Sharing the kinetic energy among the terms of the potential −10/√r + r²

In the continuum in three dimensions, H = −∇² + V(r) (ħ = 1, mass ½), with V(r) = −10/√r + r². Bound the lowest level E for ℓ = 1, ℓ = 3 and ℓ = 5 by splitting H into two one-term problems. Errors, in brackets, are relative to the kinetic energy.

Bounds are rounded outwards (lower ones down, upper ones up), and the scaled levels ε are rounded down. Errors come from the printed numbers.

Give each term a share x of T = −∇². The lowest level of a sum is at least the sum of the lowest levels, which by scaling are 10^(4/3) ε/x^(1/3) for −10/√r and √x ε for r². Each ε is the level for coefficients of unit size. It depends on λ, where the centrifugal term is (λ² − ¼)/r². For r², ε = 2 + 2λ. Validated node counts bound ε from below in the other cases. The best shares make ⟨T⟩ equal in the pieces' own ground states. Next, λ²/r² can have its own shares y, so that a piece's kinetic part is proportional to x(−d²/dr² − 1/(4r²)) + yλ²/r², and its own λ is λ√(y/x). The best y make the pieces agree on ⟨1/r²⟩ too. Moments are uncertified, as is a piece's slack, which is its energy in the true state minus its lowest level. Errors are measured from the middle of the true level's interval.

For ℓ = 1, λ = 1.5, and the true level has −4.09215 < E < −4.09214, ⟨T⟩ ≈ 4.01 and ⟨1/r²⟩ ≈ 1.18. With ε = −0.286611 and 5, equal shares give −7.780 + 3.536, or E ≥ −4.25 (3.9%), and ⟨T⟩ ≈ 5.19 and 3.54. Shares 0.608 and 0.392 give −7.2888 + 3.1305, or E ≥ −4.159 (1.7%), with ⟨T⟩ ≈ 4.00 and 3.99, and ⟨1/r²⟩ ≈ 1.26 and 1.06. With both kinds of share:
term | x | y | own λ | ε | level | ⟨1/r²⟩ | share of slack
−10/√r | 0.45 | 0.683 | 1.8480 | −0.258996 | −7.2815 | 1.18 | 56%
r² | 0.55 | 0.317 | 1.1388 | 4.27755 | 3.1723 | 1.18 | 44%
This sums to E ≥ −4.110 (0.45%), so y removes 73% of the error. The radial function r exp(−½(r/b)²) has ⟨H⟩ ≈ 2.5/b² − 8.52305/√b + 2.5b². At b = 0.794 that is 3.9655 − 9.5650 + 1.5761, so E ≤ −4.023 (1.7%). The radial function r exp(−½(r/b)^1.6) has ⟨H⟩ ≈ 1.46107/b² − 7.525494/√b + 4.35167b². At b = 0.604 that is 4.00495 − 9.68315 + 1.58756, so E ≤ −4.0906 (0.039%).

For ℓ = 3, λ = 3.5, and the true level has 1.676792 < E < 1.676793, ⟨T⟩ ≈ 5.55 and ⟨1/r²⟩ ≈ 0.362. With ε = −0.184006 and 9, equal shares give −4.995 + 6.364, or E ≥ 1.36 (5.7%), and ⟨T⟩ ≈ 3.33 and 6.36. Shares 0.341 and 0.659 give −5.6743 + 7.3061, or E ≥ 1.631 (0.83%), with ⟨T⟩ ≈ 5.55 and 5.54, and ⟨1/r²⟩ ≈ 0.385 and 0.352. With both kinds of share:
term | x | y | own λ | ε | level | ⟨1/r²⟩
−10/√r | 0.19 | 0.377 | 4.9302 | −0.15083 | −5.65245 | 0.363
r² | 0.81 | 0.623 | 3.0695 | 8.13902 | 7.32512 | 0.362
This sums to E ≥ 1.6726 (0.076%), so y removes 91% of the error. The radial function r³ exp(−½(r/b)^1.8) has ⟨H⟩ ≈ 3.354407/b² − 6.638842/√b + 6.0503638b². At b = 0.778 that is 5.541873 − 7.526664 + 3.662188, so E ≤ 1.67740 (0.011%).

For ℓ = 5, λ = 5.5, and the true level has 6.470411 < E < 6.470412, ⟨T⟩ ≈ 7.39 and ⟨1/r²⟩ ≈ 0.209. With ε = −0.141309 and 13, equal shares give −3.836 + 9.192, or E ≥ 5.35 (15%), and ⟨T⟩ ≈ 2.56 and 9.19. Shares 0.226 and 0.774 give −4.998047 + 11.437045, or E ≥ 6.438 (0.44%), with ⟨T⟩ ≈ 7.37 and 7.39, and ⟨1/r²⟩ ≈ 0.219 and 0.207. With both kinds of share:
term | x | y | own λ | ε | level | ⟨1/r²⟩
−10/√r | 0.11 | 0.244 | 8.1915 | −0.110806 | −4.98233 | 0.209
r² | 0.89 | 0.756 | 5.0691 | 12.1381 | 11.45106 | 0.209
This sums to E ≥ 6.4687 (0.023%), so y removes 95% of the error. The radial function r⁵ exp(−½(r/b)^1.8) has ⟨H⟩ ≈ 4.664795/b² − 5.923076/√b + 9.071676b². At b = 0.795 that is 7.380713 − 6.642992 + 5.733526, so E ≤ 6.47125 (0.011%).